Klein–Gordon levels of a spinless particle in a half-screened charge, from both sides

In the continuum in two dimensions (ħ = c = 1, unit mass), (E − V)²ψ = (1 − ∇²)ψ with V = −0.175(1 + e^(−0.05r))/r. The less singular solution is taken at r = 0. Bound the lowest positive E for |m| = 1, |m| = 2 and |m| = 3. Errors are relative to the binding energy 1 − E.

Bounds are rounded outwards (lower ones down, upper ones up). Errors come from the printed numbers.

In each sector, and for any φ(r), completing a square gives 1 − ∇² ≥ M = 1 + φ′ + (2|m| + 1)φ/r − φ². A solution needs (E − V)² ≥ M somewhere, and V ≤ 0, so E ≥ inf L with L = V + √M. From above, a trial energy E < 1 is at or above the level once ⟨(E − V)²⟩ ≥ 1 + ⟨p²⟩ in some state, so any reduced radial function u gives E ≤ ⟨V⟩ + √(1 + ⟨p²⟩ − ⟨V²⟩ + ⟨V⟩²). From a simple start, and with coefficients from convex optimization, each step adds the term that does best and can be rounded and proved in interval arithmetic, with near ties going to the shorter formula. A few of the others, picked by rank, are compared with it, using unrounded and uncertified optima. The tables give L at a few radii, the lower bound's error, and the time to round and prove it. Errors are measured from the middle of a validated node count's interval.

Take |m| = 1. As V ≥ −0.35/r, N = ½ + √(1 − 0.1225) ≈ 1.43675 gives E ≥ N/√(N² + 0.1225) ≥ 0.9715 (35%).
1. With φ = 0.2/r + 0.214, M = 0.36/r² + 0.5564/r + 0.954204 and L ≥ 0.9767, tightest at r ≈ 4.1 and ∞.
2. Adding r/(20 + r) removes 90% of the error. That gain would be 93% as large with e^(−0.05r) and 44% with r/√(1 + r²). With φ = 0.0633/r + 0.24 − 0.0345r/(20 + r), M = 0.12259311/r² + 0.689616/r + 0.9424 − 0.1336323/(20 + r) + 0.01656r/(20 + r) + 0.0345r/(20 + r)² − 0.00119025r²/(20 + r)² and L ≥ 0.97861, tightest at r ≈ 5.2 and 350.
3. Adding e^(−0.1r) removes 97% of the error. That gain would be 99% as large with r e^(−0.05r) and 60% with r/(1 + r). With φ = 0.06326/r + 0.257 − 0.0595r/(20 + r) − 0.02032e^(−0.1r), φ′ + 3φ/r = 0.12652/r² + 0.771/r − 0.0595(80 + 3r)/(20 + r)² + 0.002032(r − 30)e^(−0.1r)/r and L ≥ 0.978807, tightest at r ≈ 4.0 and 12.
4. Adding r e^(−0.2r) removes 96% of the error. That gain would be 98% as large with r/(10 + r) and 67% with r/(1 + r). With φ = 0.06327/r + 0.2518 − 0.049996r/(20 + r) − 0.0155107e^(−0.1r) + 0.00019073r e^(−0.2r), φ′ + 3φ/r = 0.12654/r² + 0.7554/r − 0.049996(80 + 3r)/(20 + r)² + 0.00155107(r − 30)e^(−0.1r)/r + 0.000038146(20 − r)e^(−0.2r) and L ≥ 0.97881289, tightest at r ≈ 1.3, 5.6 and 14.
A node count gives 0.978813119 < E < 0.978813120.
step | L(2) | L(4.1) | L(7.6) | L(13) | L(20) | error | time
1 | 0.9833 | 0.9767 | 0.9779 | 0.9791 | 0.9795 | 10% | 40 ms
2 | 0.97937 | 0.97866 | 0.97869 | 0.97895 | 0.97912 | 0.96% | 0.1 s
3 | 0.9788394 | 0.9788073 | 0.9788110 | 0.9788072 | 0.9788348 | 0.029% | 0.2 s
4 | 0.97881317 | 0.97881302 | 0.97881300 | 0.97881293 | 0.97881449 | 0.0011% | 0.4 s
u = r^(3/2) e^(−0.24r) has ⟨p²⟩ = 36/625 = 0.0576, ⟨V⟩ ≈ −0.0487996 and ⟨V²⟩ ≈ 0.0039106, so the root is about 1.0276531 and E ≤ 0.978854 (0.19%). u = r^1.42 e^(−0.228r) has ⟨p²⟩ ≈ 0.05809602, ⟨V⟩ ≈ −0.04900875 and ⟨V²⟩ ≈ 0.00407734, so the root is about 1.02782320 and E ≤ 0.9788145 (0.0065%). The Schrödinger level, near 0.97992 with its rest mass, is too high by about 5.2%.

Take |m| = 2. As V ≥ −0.35/r, N = ½ + √(4 − 0.1225) ≈ 2.46914 gives E ≥ N/√(N² + 0.1225) ≥ 0.99010 (118%).
1. With φ = 0.5/r + 0.1, M = 1.75/r² + 0.4/r + 0.99 and L ≥ 0.99494, tightest at r ≈ 14 and ∞.
2. Adding 1/(50 + r) removes 99% of the error. That gain would be 99% as large with e^(−0.02r). With φ = 0.031/r + 0.079 + 3.07/(50 + r), M = 0.123039/r² + 0.390102/r + 0.993759 + 15.15966/(r(50 + r)) − 0.48506/(50 + r) − 12.4949/(50 + r)² and L ≥ 0.9954617, tightest at r ≈ 30.
3. Adding r e^(−0.1r) removes 64% of the error. That gain would be 70% as large with r/(2500 + r²). With φ = 0.042/r + 0.083 + 2.682/(50 + r) + 0.000377r e^(−0.1r), φ′ + 5φ/r = 0.168/r² + 0.415/r + 5.364(125 + 2r)/(r(50 + r)²) + 0.0000377(60 − r)e^(−0.1r) and L ≥ 0.995464, tightest at r ≈ 9.1, 20 and 37.
A node count gives 0.99546529 < E < 0.99546530.
step | L(7) | L(14) | L(23) | L(36) | L(60) | error | time
1 | 0.99799 | 0.99495 | 0.99532 | 0.99557 | 0.99551 | 12% | 40 ms
2 | 0.9954760 | 0.9954627 | 0.9954632 | 0.9954632 | 0.9955119 | 0.079% | 0.1 s
3 | 0.9954683 | 0.9954646 | 0.9954642 | 0.9954642 | 0.9954769 | 0.029% | 0.2 s
u = r^(5/2) e^(−0.12r) has ⟨p²⟩ = 9/625 = 0.0144, ⟨V⟩ ≈ −0.0116610 and ⟨V²⟩ ≈ 0.0001928, so the root is about 1.0071461 and E ≤ 0.995486 (0.46%). u = r^2.29 e^(−0.112r) has ⟨p²⟩ ≈ 0.01497960, ⟨V⟩ ≈ −0.01196036 and ⟨V²⟩ ≈ 0.00020984, so the root is about 1.00742881 and E ≤ 0.9954685 (0.071%).

Take |m| = 3. As V ≥ −0.35/r, N = ½ + √(9 − 0.1225) ≈ 3.47951 gives E ≥ N/√(N² + 0.1225) ≥ 0.99497 (239%).
1. With φ = 0.8/r + 0.0524, M = 4.16/r² + 0.28296/r + 0.99725424 and L ≥ 0.998487, tightest at r ≈ 36 and 110.
2. Adding r/(400 + r²) removes 89% of the error. That gain would be 95% as large with r/√(100 + r²). With φ = 0.32/r + 0.0497 + 0.63r/(400 + r²), M = 1.8176/r² + 0.316092/r + 0.99752991 + 4.6368/(400 + r²) − 0.062622r/(400 + r²) − 1.6569r²/(400 + r²)² and L ≥ 0.9985114, tightest at r ≈ 31 and 68.
3. Adding r/√(2500 + r²) removes 84% of the error. That gain would be 60% as large with r e^(−0.02r). With φ = 0.1/r + 0.0865 + 0.067r/(400 + r²) − 0.032025r/√(2500 + r²), φ′ + 7φ/r = 0.6/r² + 0.6055/r + 0.134(1600 + 3r²)/(400 + r²)² − 0.032025(20000 + 7r²)/(2500 + r²)^(3/2) and L ≥ 0.99851382, tightest at r ≈ 43 and 91.
A node count gives 0.998514284 < E < 0.998514285.
step | L(20) | L(38) | L(59) | L(87) | L(100) | error | time
1 | 0.998873 | 0.998489 | 0.998500 | 0.998491 | 0.998488 | 1.8% | 50 ms
2 | 0.9985128 | 0.9985123 | 0.9985120 | 0.9985144 | 0.9985197 | 0.19% | 0.1 s
3 | 0.99851565 | 0.99851396 | 0.99851420 | 0.99851383 | 0.99851392 | 0.031% | 0.3 s
u = r^(7/2) e^(−0.065r) has ⟨p²⟩ = 0.004225, ⟨V⟩ ≈ −0.0035831 and ⟨V²⟩ ≈ 0.0000162, so the root is about 1.0021086 and E ≤ 0.998526 (0.79%). u = r^2.93 e^(−0.0549r) has ⟨p²⟩ ≈ 0.004324234, ⟨V⟩ ≈ −0.003642685 and ⟨V²⟩ ≈ 0.000017707, so the root is about 1.002157571 and E ≤ 0.99851489 (0.041%).

Without the node counts, the best bounds above put the steps from one of these levels to the next between 0.0166495 and 0.0166557, and between 0.0030453 and 0.0030509.